Dipole sum rules for the m = 0 state of planar hydrogen, and the bounds that they give

In atomic units and the continuum, H = −½∇² − 1/r in the plane, and ψ is its nodeless state with m = 0, of energy E = −2. The operator W = x + iy raises its angular momentum by 1. Let w be the weights of the normalized Wψ on the levels of H, continuum included, and ω their energies above E, in units of 2|E|. From the sums t_k = Σw/ωᵏ, bound P = Σwω/(ω² − ν²), this channel's part of the response at the real frequency ν = 1/3; and the weight w₁ of the lowest line. Bounds are rounded outwards. Widths are taken from the printed bounds; other table entries, intermediate steps and diagnostics use unrounded values.

With s = 2r, the reduced radial function of Wψ is g = s^(3/2) e⁻ˢ, with the moments ⟨s⁻²⟩ = 2/3, ⟨s⁻¹⟩ = 2/3, ⟨s⟩ = 2, ⟨s²⟩ = 5 and ⟨s³⟩ = 15. In its channel, K = (H − E)/(2|E|) acts as K sʲg = [(j + 1)sʲ⁻¹ − ½j(j + 2)sʲ⁻²]g. Its lowest levels are ω₁ = ½(1 − (1/3)²) = 4/9 and ω₂ = ½(1 − (1/5)²) = 12/25, and the continuum starts at ½. Since Kg = g/s, t₋₁ = 2/3 and t₋₂ = 2/3.

Inverse powers stay polynomial (Dalgarno–Lewis). Matching from the top power down gives K⁻¹g = (3/4 + s/2)g, K⁻²g = (17/16 + 17s/24 + s²/6)g and K⁻³g = (349/192 + 349s/288 + 49s²/144 + s³/24)g. So t₁ = 3/4 + 1 = 7/4, t₂ = ‖K⁻¹g‖²/‖g‖² = 9/16 + 3/2 + 5/4 = 53/16, and likewise t₃ = 1261/192, t₄ = 30917/2304 and t₅ = 773869/27648. All sums to t₁₈ take 27 ms in exact arithmetic. They are moments in u = 1/ω, which lies between 0 and 9/4. Gauss's rule with k free nodes matches 2k moments, and Radau's, with one more node fixed, matches 2k + 1. If a function's next derivative keeps one sign, so does the error of either.

P is the integral of v/(1 − v/9) over v = u², with weights wω whose moments are t₋₁, t₁, t₃, …; these rules are its Padé approximants. The mean is t₁/t₋₁ = 21/8, and the function is convex, so P ≥ (7/4)/(1 − 7/24) = 42/17 ≈ 2.470. The variance of v is 379/128. All derivatives are positive, so a node at the end, 1/ω₁² = 81/16, gives an upper bound. It takes the share 0.33260 and leaves the rest at 1.4103, so P ≤ (2/3)(0.33260×11.571 + 0.66740×1.6723) ≈ 3.310.
k | last sum used | Gauss | Radau | width/P
1 | t₃ | 2.47 | 3.31 | 26%
2 | t₇ | 3.159 | 3.200 | 1.3%
3 | t₁₁ | 3.1950 | 3.1966 | 0.050%
4 | t₁₅ | 3.196421 | 3.196474 | 0.0017%
The closed-form spectrum gives P = 3.19647 to six digits (uncertified).

Under the weights w, u has mean 7/4 and variance 53/16 − (7/4)² = 1/4. Cantelli's inequality limits the line at u₁ = 9/4 to w₁ ≤ (1/4)/(1/4 + (1/2)²) = 1/2 = 0.5. Every other state has u ≤ u₂ = 25/12, where u(u − u₂) ≤ 0. So w₁ ≥ (t₂ − u₂t₁)/(u₁(u₁ − u₂)) = (−1/3)/(3/8) = −8/9 ≈ −0.8889, which says nothing. Higher rungs use the best p(u)² of degree 2k from above, and u(u − u₂)p(u)² from below.
k | last sum used | lower | upper | width/w₁
1 | t₂ | 0 | 0.500 | 158%
2 | t₄ | 0.136 | 0.381 | 77%
3 | t₆ | 0.276 | 0.341 | 21%
4 | t₈ | 0.305 | 0.326 | 6.6%
5 | t₁₀ | 0.3134 | 0.3197 | 2.0%
6 | t₁₂ | 0.3155 | 0.3176 | 0.66%
The closed-form spectrum gives w₁ = 0.316406 to six digits (uncertified).